Lowest level of a decomino with repulsive and attractive walls

A B C ·
D E F ·
G H I J

In the union of these 10 unit squares, a particle has the energy ∫|∇ψ|² + ∮αψ², so that ∂ψ/∂n + αψ = 0 on the boundary. Here α = −1 along the top of J; and α = 3 on every other wall. Bound the lowest eigenvalue λ, in the continuum, and decide its sign. Also bound s = ∫ψ² over the wall with α = −1, for the normalized ground state.

Bounds are rounded outwards (lower ones down, upper ones up). Gaps and the bounds on s come from the printed numbers.

A constant ψ gives λ ≤ (3×13 − 1×1)/10 = 19/5. Along a straight run of squares, the energy per unit probability is at least the lowest level of an interval with the same length and end coefficients.

direction | runs | length | α at the ends | level ≥
along x | ABC, DEF | 3 | 3, 3 | 0.741
along x | GHIJ | 4 | 3, 3 | 0.455
along y | ADG, BEH, CFI | 3 | 3, 3 | 0.741
along y | J | 1 | −1, 3 | −0.610

No square's two runs are cheaper than J's, so slicing gives λ ≥ −0.155.

From above, try a piecewise bilinear ψ with these corner values:

 2  5  5  2  ·
 5 17 18  5  ·
 5 18 19 10  5
 2  5  6  4  1

Summed over A to J, ∫|∇ψ|² = (756 + 940 + 868 + 940 + 12 + 796 + 868 + 1020 + 772 + 250)/6 = 3611/3 and ∫ψ² = (2250 + 5026 + 2434 + 5026 + 11670 + 6478 + 2434 + 5694 + 3796 + 1024)/36 = 11458/9. The integral of ψ² is 175/3 where α = −1 and 778/3 where α = 3. So λ ≤ 8655/5729 ≤ 1.511.

Hersch's method gives each shared edge its own number p, and adds p∫ψ² over that edge to the energy on one side and −p∫ψ² on the other, which changes nothing in total. Each square then separates into intervals with these Robin coefficients at their ends (α at walls), and λ is at least the lowest square's level. The table gives each interval's two coefficients and its ground state, with rounded constants and coordinates measured within the square, and adds up the exact levels, each rounded down.

square | x ends: ground state | y ends: ground state | level ≥
A | (3, −0.45): sin(0.797x + 0.26) | (−0.42, 3): sin(0.833(1−y) + 0.27) | 0.635 + 0.693 = 1.328
B | (0.45, 0.35): cos(0.865x − 0.48) | (−0.48, 3): sin(0.759(1−y) + 0.25) | 0.747 + 0.576 = 1.323
C | (−0.35, 3): sin(0.909(1−x) + 0.29) | (−0.52, 3): sin(0.704(1−y) + 0.23) | 0.826 + 0.495 = 1.321
D | (3, −0.48): sin(0.759x + 0.25) | (0.38, 0.42): cos(0.866y − 0.41) | 0.576 + 0.749 = 1.325
E | (0.48, 0.14): cos(0.752x − 0.57) | (0.34, 0.48): cos(0.874y − 0.37) | 0.565 + 0.763 = 1.328
F | (−0.14, 3): sin(1.09(1−x) + 0.35) | (−0.25, 0.52): cos(0.358y + 0.61) | 1.196 + 0.128 = 1.324
G | (3, −0.49): sin(0.746x + 0.24) | (3, −0.38): sin(0.878y + 0.28) | 0.556 + 0.770 = 1.326
H | (0.49, 0.06): cos(0.698x − 0.61) | (3, −0.34): sin(0.919y + 0.30) | 0.487 + 0.844 = 1.331
I | (−0.06, −0.36): cosh(0.679x − 0.089) | (3, 0.25): sin(1.34y + 0.42) | −0.462 + 1.786 = 1.324
J | (0.36, 3): sin(1.39(1−x) + 0.43) | (3, −1): sinh(0.781y + 0.27) | 1.932 − 0.610 = 1.322

Hence λ ≥ 1.321, set by C. Subdividing tightens this. Each row below uses the optimal p on its grid for the lower bound, and Rayleigh–Ritz with piecewise biquadratic functions for the upper one. The best trial state's kinetic energy is 0.973. Graded parts grow as 1:3:5:… from both ends.

parts per side | numbers p | functions | lower | upper | gap/kinetic energy | time
1 | 13 | 55 | 1.326 | 1.392 | 6.8% | 8 ms
2 equal | 66 | 189 | 1.353 | 1.384 | 3.2% | 20 ms
4 graded | 292 | 697 | 1.3710 | 1.3789 | 0.81% | 40 ms
8 graded | 1224 | 2673 | 1.3759 | 1.3780 | 0.22% | 0.1 s
16 graded | 5008 | 10465 | 1.37729 | 1.37781 | 0.053% | 0.6 s

The attraction is too weak to pull λ below zero, which the printed certificate is the first to prove.

If α = −1 is changed to β, the old ground state shows that the new level is at most 1.37781 + (β + 1)s.

β | lower | upper | hence
−1.5 | 1.1132 | 1.1197 | s ≤ 0.530
−1.1 | 1.3577 | 1.3590 | s ≤ 0.202
−0.9 | 1.3908 | 1.3916 | s ≥ 0.129
−0.5 | 1.4215 | 1.4219 | s ≥ 0.0873

The best biquadratic trial state has s = 0.159.